A one-dimensional cluster ABCD with contact forces

The real line holds one particle A of mass 2, one particle B of mass 1, one particle C of mass 2 and one particle D of mass 4. H = Σpᵢ²/2mᵢ + Σgᵢⱼδ(xᵢ − xⱼ) over six pairs (ħ = 1), where g(AB) = −2, g(AC) = −1, g(AD) = −4, g(BC) = −1, g(BD) = −2 and g(CD) = 1. Is ABCD stable, and where is the bottom E of its spectrum?

Decimal bounds, including those on the margin of stability, are rounded outwards (lower ones down, upper ones up). Percentages come from the printed bounds.

A pair of reduced mass μ has the cusp exp(−κ|x|), with κ = −μg: κ(AB) = 2 × 2/3 = 4/3, κ(AC) = 1 × 1 = 1, κ(AD) = 4 × 4/3 = 16/3, κ(BC) = 1 × 2/3 = 2/3, κ(BD) = 2 × 4/5 = 8/5 and κ(CD) = −1 × 4/3 = −4/3. So AB is bound at −½ × 4/3 × 2 = −4/3, AC is bound at −½ × 1 × 1 = −1/2, AD is bound at −½ × 16/3 × 4 = −32/3, BC is bound at −½ × 2/3 × 1 = −1/3 and BD is bound at −½ × 8/5 × 2 = −8/5.

Hall–Post: the internal kinetic energy is the sum of the pairs' relative ones with weights (mᵢ + mⱼ)/9, and each weight divides that pair's energy. Dropping the CD repulsion leaves E ≥ −(4/3)/(1/3) − (1/2)/(4/9) − (32/3)/(2/3) − (1/3)/(1/3) − (8/5)/(5/9) = −5001/200 = −25.0050.

Barta: E is at least the least Hψ/ψ of any positive ψ. The product ψ of the six cusps cancels every δ, and decays in each gap at the rate a = Σκ of the pairs spanning it. With vᵢ = −∂ᵢ ln ψ/mᵢ, the twelve orderings up to reflection have
ordering | a | v | Hψ/ψ = −Σ½mv² | probability, rounded to sum to 1
ABCD | 23/3, 43/5, 28/5 | −23/6, −14/15, 3/2, 7/5 | −213/10 | 0.0035
ABDC | 23/3, 43/5, 1/3 | −23/6, −14/15, 31/15, 1/6 | −237/10 | 0.0584
ACBD | 23/3, 6, 28/5 | −23/6, 5/6, 2/5, 7/5 | −349/18 | 0.0050
ACDB | 23/3, 6, 18/5 | −23/6, 5/6, 3/5, 18/5 | −2033/90 | 0.0077
ADBC | 23/3, 13/5, 1/3 | −23/6, 19/15, 34/15, 1/6 | −41/2 | 0.1933
ADCB | 23/3, 13/5, 18/5 | −23/6, 19/15, −1/2, 18/5 | −739/30 | 0.0179
BACD | 18/5, 43/5, 28/5 | −18/5, −5/2, 3/2, 7/5 | −189/10 | 0.0074
BADC | 18/5, 43/5, 1/3 | −18/5, −5/2, 31/15, 1/6 | −213/10 | 0.1245
BCAD | 18/5, 13/5, 28/5 | −18/5, 1/2, −3/2, 7/5 | −129/10 | 0.0245
BDAC | 18/5, 6, 1/3 | −18/5, −3/5, 17/6, 1/6 | −1373/90 | 0.1784
CABD | 1/3, 6, 28/5 | −1/6, −17/6, 2/5, 7/5 | −217/18 | 0.1147
CBAD | 1/3, 13/5, 28/5 | −1/6, −34/15, −3/2, 7/5 | −263/30 | 0.2647
The least value, in ADCB, proves E ≥ −739/30 ≥ −24.6334. The probabilities go as 1/Πa, and averaging with their unrounded values gives E ≤ −15.6665.

The v need not be a gradient. Squaring ∂ᵢ + mᵢvᵢ proves E ≥ −max Σ½mv² whenever the separation speeds of two neighbours, before and after their exchange, add up to at least −2g: 4 for AB, 2 for AC, 8 for AD, 2 for BC, 4 for BD and −2 for CD. The optimum rounds to this, with v reversed and negated in mirror images.
ordering | v | Σ½mv²
ABCD | −3.41, −0.65, 1.75, 1 | 16.90185
ABDC | −3.36, −0.55, 1.63, 0.38 | 16.89905
ACBD | −3.51, 0.49, 0.09, 1.48 | 16.94505
ACDB | −3.33, 0.93, 0.43, 3.04 | 16.9444
ADBC | −3.48, 0.65, 2.47, 0.94 | 16.88945
ADCB | −3.14, 1.04, −0.46, 3.07 | 16.94685
BACD | −3.5, −2.26, 1.79, 1.12 | 16.9455
BADC | −3.4, −2.21, 1.75, 0.42 | 16.9655
BCAD | −3.52, 0.07, −1.98, 1.84 | 16.8917
BDAC | −3.23, −1.05, 2.99, 0.73 | 16.89445
CABD | −0.94, −2.94, 0.1, 1.92 | 16.905
CBAD | −1.12, −2.71, −1.75, 2.12 | 16.97775
In BDAC, for instance, BD has 2.18 + 1.82 = 4 with DBAC, DA has 4.04 + 3.96 = 8 with BADC and AC has −2.26 + 4.26 = 2 with BDCA. Hence E ≥ −16.97775.

For an upper bound, let the rate in a gap depend freely on the two groups that it separates: a = 7.1 for A–BCD, 3.4 for B–ACD, 1.2 for C–ABD, 7.1 for D–ABC, 8 for AB–CD, 7.1 for AC–BD and 3.7 for AD–BC.
ordering | probability | v | Σ½mv² | contacts Σga
ABCD | 0.0125 | −3.55, −0.9, 0.45, 1.775 | 19.51 | −14.2 − 8 + 7.1 = −15.1
ABDC | 0.0739 | −3.55, −0.9, 1.7, 0.6 | 19.15 | −14.2 − 16 + 1.2 = −29
ACBD | 0.0141 | −3.55, 0, 0, 1.775 | 18.90 | −7.1 − 7.1 − 14.2 = −28.4
ACDB | 0.0294 | −3.55, 0, 0.925, 3.4 | 20.09 | −7.1 + 7.1 − 6.8 = −6.8
ADBC | 0.1598 | −3.55, 0.85, 2.5, 0.6 | 17.53 | −28.4 − 7.4 − 1.2 = −37
ADCB | 0.0564 | −3.55, 0.85, 0.15, 3.4 | 19.85 | −28.4 + 3.7 − 3.4 = −28.1
BACD | 0.0261 | −3.4, −2.3, 0.45, 1.775 | 17.57 | −6.8 − 8 + 7.1 = −7.7
BADC | 0.1544 | −3.4, −2.3, 1.7, 0.6 | 17.21 | −6.8 − 32 + 1.2 = −37.6
BCAD | 0.0564 | −3.4, −0.15, −1.7, 1.775 | 14.99 | −3.4 − 3.7 − 28.4 = −35.5
BDAC | 0.1739 | −3.4, −0.925, 2.95, 0.6 | 16.55 | −6.8 − 28.4 − 1.2 = −36.4
CABD | 0.0833 | −0.6, −2.95, 0, 1.775 | 15.36 | −1.2 − 14.2 − 14.2 = −29.6
CBAD | 0.1598 | −0.6, −2.5, −1.7, 1.775 | 12.68 | −1.2 − 7.4 − 28.4 = −37
The unrounded entries give E ≤ −16.5641, and sums of 3, 8 and 24 such functions give −16.6439, −16.6858 and −16.6955 (0.66 s).

Against E ≤ −16.6955, relative gaps are 50% for Hall–Post, 48% for Barta and 1.4% for the unrounded v, whose bound is −16.9247 (20 ms). Dropping the CD repulsion lowers that to −18.075. Uncertified, the optimum's multipliers (and the trial state) give probability 0.171 (0.175) to BDAC, 0.163 (0.159) to BADC and 0.138 (0.157) to ADBC, the trial state's three likeliest orderings, while ⟨δ⟩ is 2.44 (2.41) for AB, 1.26 (1.11) for AC, 5.53 (5.54) for AD, 1.26 (1.05) for BC, 2.54 (2.56) for BD and 0.76 (0.88) for CD.

The same bound on the fragments gives thresholds of at least −16.0425 for C + ABD, −11 for AD + BC, at least −10.7386 for B + ACD, at least −2.7815 for D + ABC, −21/10 for AC + BD, at least −1.9711 for A + BCD and −4/3 for AB + CD. So ABCD is stable, by at least 0.6530, or about 3.9% of |E|.